Glauber dynamics of the three-state Potts model on the diamond chain

Every site of the diamond chain (each hub site has 4 slanted bonds; each side site has 2 slanted bonds and 1 vertical bond) has a colour a, b or c. A configuration's weight has a factor 2/3 per slanted bond with equal colours, 5/2 per vertical bond with equal colours and 1/2 per a. At rate 1 each site is redrawn given the rest. Bound the generator's least nonzero decay rate Δ, for all large periodic systems whose length is a multiple of 6 cells.

All bounds and ranges are rounded outwards (lower limits down, upper ones up). The percentage width comes from the printed bounds.

Dobrushin's bound. A one-site difference between two coupled copies heals at rate 1. It spreads to a neighbour no faster than its influence, the total variation by which it changes that neighbour's law. So Δ ≥ 1 − Σ influence. Throughout, outside neighbours are treated as independent, even if shared or adjacent, which only adds cases. A site's law, as one neighbour (the partner) changes, with one row for each value of its odds, up to symmetry:
other neighbours | odds a:b:c without the partner | odds if the partner is a, b, c | influence
hub site, slanted bond (largest only):
slanted aaa | 4:27:27 | 8:81:81, 4:18:27, 4:27:18 | 9/49
slanted aab | 2:6:9 | 4:18:27, 2:4:9, 1:3:3 | 6/35
slanted abc | 1:2:2 | 1:3:3, 3:4:6, 3:6:4 | 2/13
slanted abb | 3:4:9 | 2:4:9, 9:8:27, 3:4:6 | 87/572
slanted bbb | 27:16:54 | 9:8:27, 81:32:162, 27:16:36 | 549/3476
side site, slanted bond:
slanted a, vertical a | 5:6:6 | 5:9:9, 5:4:6, 5:6:4 | 2/15
slanted a, vertical b | 2:15:6 | 4:45:18, 1:5:3, 2:15:4 | 10/63
slanted b, vertical a | 15:8:12 | 5:4:6, 45:16:36, 15:8:8 | 14/93
slanted b, vertical c | 3:4:15 | 2:4:15, 9:8:45, 3:4:10 | 145/1054
slanted b, vertical b | 3:10:6 | 1:5:3, 9:20:18, 3:10:4 | 130/799
side site, vertical bond:
slanted aa | 2:9:9 | 5:9:9, 4:45:18, 4:18:45 | 27/67
slanted ab | 1:2:3 | 5:4:6, 1:5:3, 2:4:15 | 8/21
slanted bc | 3:4:4 | 15:8:8, 3:10:4, 3:4:10 | 6/17
slanted bb | 9:8:18 | 45:16:36, 9:20:18, 9:8:45 | 2133/6014
Here weighting hub and side sites 7:8 multiplies each term by the neighbour's weight over the site's, and 1 − max((32/7)·130/799, (7/4)·9/49 + 1·27/67) gives Δ ≥ 0.256.

Pairs. Minus the generator is a sum H of projectors hₓ = 1 − (conditional average over site x), which commute unless adjacent, so H² ≥ H + Σ{h,h′} over bonds. Also {h,h′} ≥ −c(th + h′/t) for any t > 0, with c the two sites' maximal correlation given the rest. The largest distinct values:
bond | their odds without each other | joint weights | c²
slanted | 4:27:27, 2:15:6 | [[16,180,72], [162,810,486], [162,1215,324]] | 0.02775
slanted | 4:27:27, 3:10:6 | [[8,40,24], [81,180,162], [81,270,108]] | 0.02855
slanted | 2:6:9, 3:10:6 | [[4,20,12], [18,40,36], [27,90,36]] | 0.02570
slanted | 2:6:9, 3:6:10 | [[4,12,20], [18,24,60], [27,54,60]] | 0.02627
vertical | 2:9:9, 2:9:9 | [[20,36,36], [36,405,162], [36,162,405]] | 729/4489
vertical | 2:9:9, 1:2:3 | [[10,8,12], [18,90,54], [18,36,135]] | 0.150
vertical | 2:9:9, 3:4:4 | [[15,8,8], [27,90,36], [27,36,90]] | 162/1139
vertical | 1:2:3, 1:2:3 | [[5,4,6], [4,20,12], [6,12,45]] | 0.140
So c ≤ 0.169 on slanted bonds and 27/67 on vertical bonds. Then weighting hub and side sites 12:13 multiplies each term by the neighbour's weight over the site's, and 1 − max((13/3)·0.169, (24/13)·0.169 + 1·27/67) gives Δ ≥ 0.267.

Clusters. A semidefinite program shares the products in H² among the bonds and the connected sets of k sites, so that each set's Σb{h,h′} + Σah is ≥ 0 for every boundary. Then Δ ≥ 1 − Σa, summed over the sets that contain a site.
k | shapes | boundary cases | Δ ≥ (each a constant) | Δ ≥ (each a depends on the neighbours) | unknowns in the latter | seconds
2 | 2 | 111 | 0.279 | 0.372 | 75 | 0.2
3 | 3 | 582 | 0.327 | 0.397 | 255 | 11
Without the positive products of non-neighbours, k = 3 gives 0.396.

Upper bound. Δ ≤ ⟨H²⟩/⟨H⟩ for any test function. Take Σεₓuₓ, with u = 0, 1, −1 on a, b, c and ε changing sign across slanted bonds only. With dₓ = hₓuₓ, the ratio is 1 + 2Σ_bonds Re(ε*ε′)⟨dd′⟩/Σ_sites |ε|²⟨d²⟩. Each average lies between its extremes over all boundary conditions of a surrounding patch:
patch | ⟨d²⟩ hub | ⟨d²⟩ side | ⟨dd′⟩ slanted | ⟨dd′⟩ vertical | Δ ≤
6 sites (0.04 s) | 0.641 to 0.668 | 0.636 to 0.657 | 0.0815 to 0.0868 | −0.238 to −0.225 | 0.444
10 sites (0.06 s) | 0.656 to 0.66 | 0.6497 to 0.6505 | 0.085 to 0.0856 | −0.2338 to −0.2333 | 0.416
12 sites (0.3 s) | 0.657 to 0.6576 | 0.6499 to 0.6504 | 0.08511 to 0.08522 | −0.2337 to −0.2334 | 0.414
Per cell, the last is 1 + (−8·0.08511 − 2·0.2334)/(0.6576 + 2·0.6504). So 0.397 ≤ Δ ≤ 0.414, a width of 4.1% of the upper bound.